The spectral gap from a supersymmetric partner

(a) On the line let W = x³/2 + x² + 2x and H₋ = −d²/dx² + W² − W′. Bound the gap Δ above its ground state.
(b) As in (a), with W = x³/2 + 2x² + 2x.

Bounds are rounded outwards (lower ones down, upper ones up). Percentages come from the rounded numbers as printed.

(a) With Q = d/dx + W, H₋ = Q†Q annihilates the normalizable exp(−∫W). QQ† has the same spectrum without that zero, so Δ is the lowest level of H = QQ† = −d²/dx² + V, with V = W² + W′. Here V = x⁶/4 + x⁵ + 3x⁴ + 4x³ + 11x²/2 + 2x + 2.

As H = H₋ + 2W′ and
  2W′ − 8/3 = 3x² + 4x + 4/3 = 3(x + 2/3)² ≥ 0
the Bakry–Émery bound is Δ ≥ 8/3 > 2.666.

For real w(x), integrating ‖ψ′ + wψ‖² by parts gives H = A†A + U, with A = d/dx + w and U = V + w′ − w². As A†A ≥ 0, Δ ≥ inf U, and a number lies under U if the difference can be written with no negative term.

With w = ax, U = x⁶/4 + x⁵ + 3x⁴ + 4x³ + (11/2 − a²)x² + 2x + a + 2, and inf U is largest near a = 1.40. For w = 3x/2,
  w′ = 3/2 and w² = 9x²/4
  U = x⁶/4 + x⁵ + 3x⁴ + 4x³ + 13x²/4 + 2x + 7/2
  U − 17/6 = (3/2)(x + 2/3)² + x²(x + 1)²[(1/4)(x + 1)² + 3/2] ≥ 0
so Δ ≥ 17/6 > 2.833.

With w = bx + a, U = x⁶/4 + x⁵ + 3x⁴ + 4x³ + (11/2 − b²)x² + (2 − 2ab)x − a² + b + 2, and inf U is largest near a = 0.549 and b = 1.98. For w = 19x/10 + 1/2,
  w′ = 19/10 and w² = 361x²/100 + 19x/10 + 1/4
  U = x⁶/4 + x⁵ + 3x⁴ + 4x³ + 189x²/100 + x/10 + 73/20
  U − 29/8 = (1/10)(x + 1/2)² + x²(x + 1)²[(1/4)(x + 1)² + 3/2] + x²/25 ≥ 0
so Δ ≥ 29/8 = 3.625.

No orthogonality is needed for an upper bound on the partner. Take ψ = φ = e^(−9(x + 1/3)²/8), so that ψ′/φ = −9x/4 − 3/4. Averaging over the normalized φ², x is Gaussian with mean −1/3 and variance 2/9, so ⟨x⟩ = −1/3, ⟨x²⟩ = 1/3, ⟨x³⟩ = −7/27, ⟨x⁴⟩ = 25/81, ⟨x⁵⟩ = −1/3 and ⟨x⁶⟩ = 331/729. Then
  kinetic = ⟨81x²/16 + 27x/8 + 9/16⟩ = 27/16 − 9/8 + 9/16 = 9/8
  potential = ⟨x⁶/4 + x⁵ + 3x⁴ + 4x³ + 11x²/2 + 2x + 2⟩ = 331/2916 − 1/3 + 25/27 − 28/27 + 11/6 − 2/3 + 2 = 8269/2916
and Δ ≤ 9/8 + 8269/2916 = 23099/5832 < 3.961.

So 3.625 ≤ Δ ≤ 3.961, a gap of 8.5% of Δ itself. Numerically (uncertified) Δ ≈ 3.9328. On the same scale the lower bounds 2.666, 2.833 and 3.625 miss it by 32%, 28% and 7.8%, and the upper by 0.72%.

(b) Here V = x⁶/4 + 2x⁵ + 6x⁴ + 8x³ + 11x²/2 + 4x + 2.

The Bakry–Émery bound Δ ≥ inf 2W′ says nothing, as 2W′ = 3x² + 8x + 4 gets down to about −1.3.

With w = bx + a, U = x⁶/4 + 2x⁵ + 6x⁴ + 8x³ + (11/2 − b²)x² + (4 − 2ab)x − a² + b + 2, and inf U is largest near a = 1.62 and b = 1.20. For w = 6x/5 + 8/5,
  w′ = 6/5 and w² = 36x²/25 + 96x/25 + 64/25
  U = x⁶/4 + 2x⁵ + 6x⁴ + 8x³ + 203x²/50 + 4x/25 + 16/25
  U − 8/15 = (3/50)(x + 4/3)² + (1/4)x²(x + 2)²(x + 2)² ≥ 0
so Δ ≥ 8/15 > 0.533.

With w = kx² + bx + a, U = x⁶/4 + 2x⁵ + (6 − k²)x⁴ + (8 − 2bk)x³ + (−2ak − b² + 11/2)x² + (−2ab + 2k + 4)x − a² + b + 2, and inf U is largest near a = 1.49, b = 0.920 and k = −0.114. For w = −x²/10 + 19x/20 + 3/2,
  w′ = 19/20 − x/5 and w² = x⁴/100 − 19x³/100 + 241x²/400 + 57x/20 + 9/4
  U = x⁶/4 + 2x⁵ + 599x⁴/100 + 819x³/100 + 1959x²/400 + 19x/20 + 7/10
  U − 79/125 = (x + 7/5)²[(1/4)(x² + 13x/5 + 1/3)² + (1/300)(x + 1/10)² + 149/27600] + (289/82800)(x + 388/425)² ≥ 0
so Δ ≥ 79/125 = 0.632.

Take ψ = φ = e^(−3(x + 4/3)²/4), so that ψ′/φ = −3x/2 − 2. Averaging over the normalized φ², x is Gaussian with mean −4/3 and variance 1/3, so ⟨x⟩ = −4/3, ⟨x²⟩ = 19/9, ⟨x³⟩ = −100/27, ⟨x⁴⟩ = 571/81, ⟨x⁵⟩ = −3484/243 and ⟨x⁶⟩ = 22501/729. Then
  kinetic = ⟨9x²/4 + 6x + 4⟩ = 19/4 − 8 + 4 = 3/4
  potential = ⟨x⁶/4 + 2x⁵ + 6x⁴ + 8x³ + 11x²/2 + 4x + 2⟩ = 22501/2916 − 6968/243 + 1142/27 − 800/27 + 209/18 − 16/3 + 2 = −41/2916
and Δ ≤ 3/4 − 41/2916 = 1073/1458 < 0.736.

So 0.632 ≤ Δ ≤ 0.736, a gap of 14% of Δ itself. Numerically (uncertified) Δ ≈ 0.7184. On the same scale the lower bounds 0.533 and 0.632 miss it by 26% and 12%, and the upper by 2.4%.